Choosing moments to bound the energy of a C₁₃H₁₃ radical with one hexagon in the extended Hubbard model

The molecule is C₁₃H₁₃, with the SMILES [CH2]C(=C)C1=CC=CC(=C)C1=CC=C. Its 13 carbons, numbered in that order, have one π orbital each, and the 13 bonds are 1–2–3, 4–5–6–7–8–9, 10–11–12–13, 2–4, 4–10 and 8–10. The Hamiltonian is H = −t Σ hᵢⱼ + U Σ nᵢ↑nᵢ↓ + V Σ (nᵢ − 1)(nⱼ − 1), where hᵢⱼ = Σσ (c†ᵢσ cⱼσ + h.c.) hops along a bond. Here t = 1, U = 4 and V = 1.5 on the bonds, so energies are in units of t.

E₀ is the lowest energy of this finite lattice model with 13 π electrons. Which of 11 families of constraints raise a lower bound on it most?

Bounds are rounded outwards (lower ones down, upper ones up). Unless stated otherwise, gaps and percentages come from the printed numbers.

The Hückel levels are ±2.344, ±1.714, ±1.547, ±1.167, ±0.872, ±0.224 and 0, so 13 free electrons leave an open shell, with one in the orbital at 0, at a total of −15.74. With the interaction, the best determinant found gives E₀ ≤ −8.227, and a matrix-product state of bond dimension 200 gives E₀ ≤ −9.329. Their difference, 1.102, serves as the correlation energy.

A ground state chosen with total Sᶻ = ½ makes the matrix ⟨A†B⟩ positive semidefinite for A, B in any list of operators, and has ⟨A†(Σnᵢ − 13)⟩ = ⟨A†(Sᶻ − ½)⟩ = 0, so the least ⟨H⟩ under these conditions is a lower bound. The first list has 1, cᵢσ, nᵢ, nᵢ↑nᵢ↓, cᵢ↑cᵢ↓, the spins Sᵢ and their adjoints. Averaging over particle–hole conjugation and the symmetry (1↔3) leaves 559 unknown moments, and the bound is −15.737, which up to rounding is no better than dropping the interaction. No state has the optimal moments found. They make atom 2 empty, single and double with probabilities p₀ = 0.000, p₁ = 1.000 and p₂ = 0.000, for which Cauchy–Schwarz limits √(⟨h₁₂⟩² + ⟨h₂₃⟩² + ⟨h₂₄⟩²) to √(8p₁)(√p₀ + √p₂) = 0.00, yet they have √(1.310² + 1.310² + 0.734²) = 1.99.

At atom 2 the equations of motion are
  [c₂↑, H] = −c₁↑ − c₃↑ − c₄↑ + 4n₂↓c₂↑ + φc₂↑,
  [n₂↓c₂↑, H] = 4n₂↓c₂↑ + φn₂↓c₂↑ − (n₂↓c₁↑ − S⁻₂c₁↓ + c†₁↓c₂↑c₂↓) − (n₂↓c₃↑ − S⁻₂c₃↓ + c†₃↓c₂↑c₂↓) − (n₂↓c₄↑ − S⁻₂c₄↓ + c†₄↓c₂↑c₂↓),
where φ = 1.5(n₁ − 1) + 1.5(n₃ − 1) + 1.5(n₄ − 1) is the potential of the other atoms.
They suggest some of these 11 candidates, each taken together with adjoints, spin-rotated images and i ↔ j:
- Hubbard operators: nᵢ↓cᵢ↑ on the 13 atoms
- bond hops: c†ᵢσ cⱼσ′ on the 13 bonds
- spin-dressed electrons: Sᶻᵢcⱼ↑ + S⁻ᵢcⱼ↓ on the 13 bonds
- charge-dressed electrons: nᵢcⱼ↑ on the 13 bonds
- pair-dressed holes: c†ⱼ↓cᵢ↑cᵢ↓ on the 13 bonds
- exchange operators: Sᵢ·Sⱼ on the 13 bonds
- spin twists: Sᵢ×Sⱼ on the 13 bonds
- distant charge dressings: nᵢcₖ↑ on the 17 pairs i, k two bonds apart
- distant pair dressings: c†ₖ↓cᵢ↑cᵢ↓ on the 17 pairs i, k two bonds apart
- two-site density matrices: ρ ⪰ 0 on the 13 bonds
- three-site density matrices: ρ ⪰ 0 on the 17 connected triples

Each round tries every candidate left. The table gives the share of the remaining gap that it closes, and the best is kept. A row ends when its family is kept. We stop after three rounds. Figures for sets whose bounds aren't printed use unrounded values.

candidate | round 1 | round 2 | round 3
Hubbard operators | 33% | 1% | 4%
bond hops | 82%
spin-dressed electrons | 0% | 9% | 27%
charge-dressed electrons | 44% | 1% | 0%
pair-dressed holes | 18% | 1% | 0%
exchange operators | 0% | 0.1% | 4%
spin twists | 0% | 1% | 20%
distant charge dressings | 3% | 0% | 0%
distant pair dressings | 3% | 0% | 0%
two-site density matrices | 19% | 1% | 0%
three-site density matrices | 62% | 18%

round | added | moments | largest block | seconds for the kept set | E₀ ≥ | gap/correlation energy
1 | bond hops | 1437 | 48 | 3.7 | −10.490 | 105%
2 | three-site density matrices | 2651 | 48 | 17 | −10.279 | 86%
3 | spin-dressed electrons | 3035 | 48 | 20 | −10.022 | 63%

The spin twists work together with the three-site density matrices: they raise the bound by 0.011 in round 2, but by 0.192 in round 3. Once the bond hops are in, the gain from three-site density matrices falls from 3.979 to 0.211. Leaving one family out of the final set multiplies its gap by 2.3 (bond hops), 1.52 (three-site density matrices) and 1.37 (spin-dressed electrons).

Here are some uncertified moments of the optima found, beside the symmetry-averaged trial state's. Some spin correlations are left out.

moment | round 1 | round 2 | round 3 | trial state
⟨n₁↑n₁↓⟩ | 0.086 | 0.083 | 0.088 | 0.083
⟨n₂↑n₂↓⟩ | 0.161 | 0.174 | 0.181 | 0.167
⟨n₄↑n₄↓⟩ | 0.171 | 0.164 | 0.200 | 0.173
⟨n₅↑n₅↓⟩ | 0.147 | 0.132 | 0.168 | 0.159
⟨n₆↑n₆↓⟩ | 0.149 | 0.136 | 0.164 | 0.160
⟨h₁₂⟩ | 1.166 | 1.127 | 1.128 | 1.143
⟨h₂₄⟩ | 0.847 | 0.863 | 0.771 | 0.625
⟨h₄₅⟩ | 1.190 | 1.198 | 1.235 | 1.280
⟨h₄,₁₀⟩ | 1.065 | 1.048 | 0.977 | 0.864
⟨h₅₆⟩ | 1.164 | 1.081 | 1.081 | 0.993
⟨S₁·S₂⟩ | – | −0.305 | −0.287 | −0.303
⟨S₂·S₄⟩ | – | −0.181 | −0.118 | −0.081
⟨S₄·S₅⟩ | – | −0.318 | −0.282 | −0.307
⟨S₄·S₁₀⟩ | – | −0.237 | −0.163 | −0.144

The mean occupations per one-electron orbital, each rounded on its own, are:

level | round 1 | round 2 | round 3 | trial state
−2.344 | 1.965 | 1.956 | 1.952 | 1.938
−1.714 | 1.940 | 1.941 | 1.916 | 1.892
−1.547 | 1.931 | 1.922 | 1.920 | 1.892
−1.167 | 1.935 | 1.915 | 1.882 | 1.850
−0.872 | 1.914 | 1.884 | 1.860 | 1.813
−0.224 | 1.649 | 1.554 | 1.629 | 1.537
0.000 | 1.000 | 1.000 | 1.000 | 1.000
0.224 | 0.351 | 0.446 | 0.371 | 0.463
0.872 | 0.086 | 0.116 | 0.140 | 0.187
1.167 | 0.065 | 0.085 | 0.118 | 0.150
1.547 | 0.069 | 0.078 | 0.080 | 0.108
1.714 | 0.060 | 0.059 | 0.084 | 0.108
2.344 | 0.035 | 0.044 | 0.048 | 0.061

With the multipliers checked in interval arithmetic, the families kept give −10.022 ≤ E₀ ≤ −9.329. For other values of V, here is the bracket with the first list and Hubbard operators, and the share of it that one more family closes. Families that would need 1800 moments or more in the original model are left out.

V | 0 | 0.5 | 1 | 2 | 4
E₀ ≤ | −7.258 | −7.833 | −8.507 | −10.422 | −27.170
E₀ ≥ | −8.446 | −9.764 | −11.443 | −16.602 | −33.533
bond hops | 5% | 43% | 62% | 76% | 68%
spin-dressed electrons | 55% | 28% | 14% | 5% | 3%
charge-dressed electrons | 18% | 50% | 66% | 73% | 71%
pair-dressed holes | 6% | 3% | 2% | 1% | 3%
exchange operators | 0% | 0% | 0% | 0% | 0%
spin twists | 0% | 0% | 0% | 0% | 0%
distant charge dressings | 4% | 33% | 49% | 65% | 65%
distant pair dressings | 2% | 16% | 18% | 13% | 15%
two-site density matrices | 0% | 9% | 12% | 15% | 17%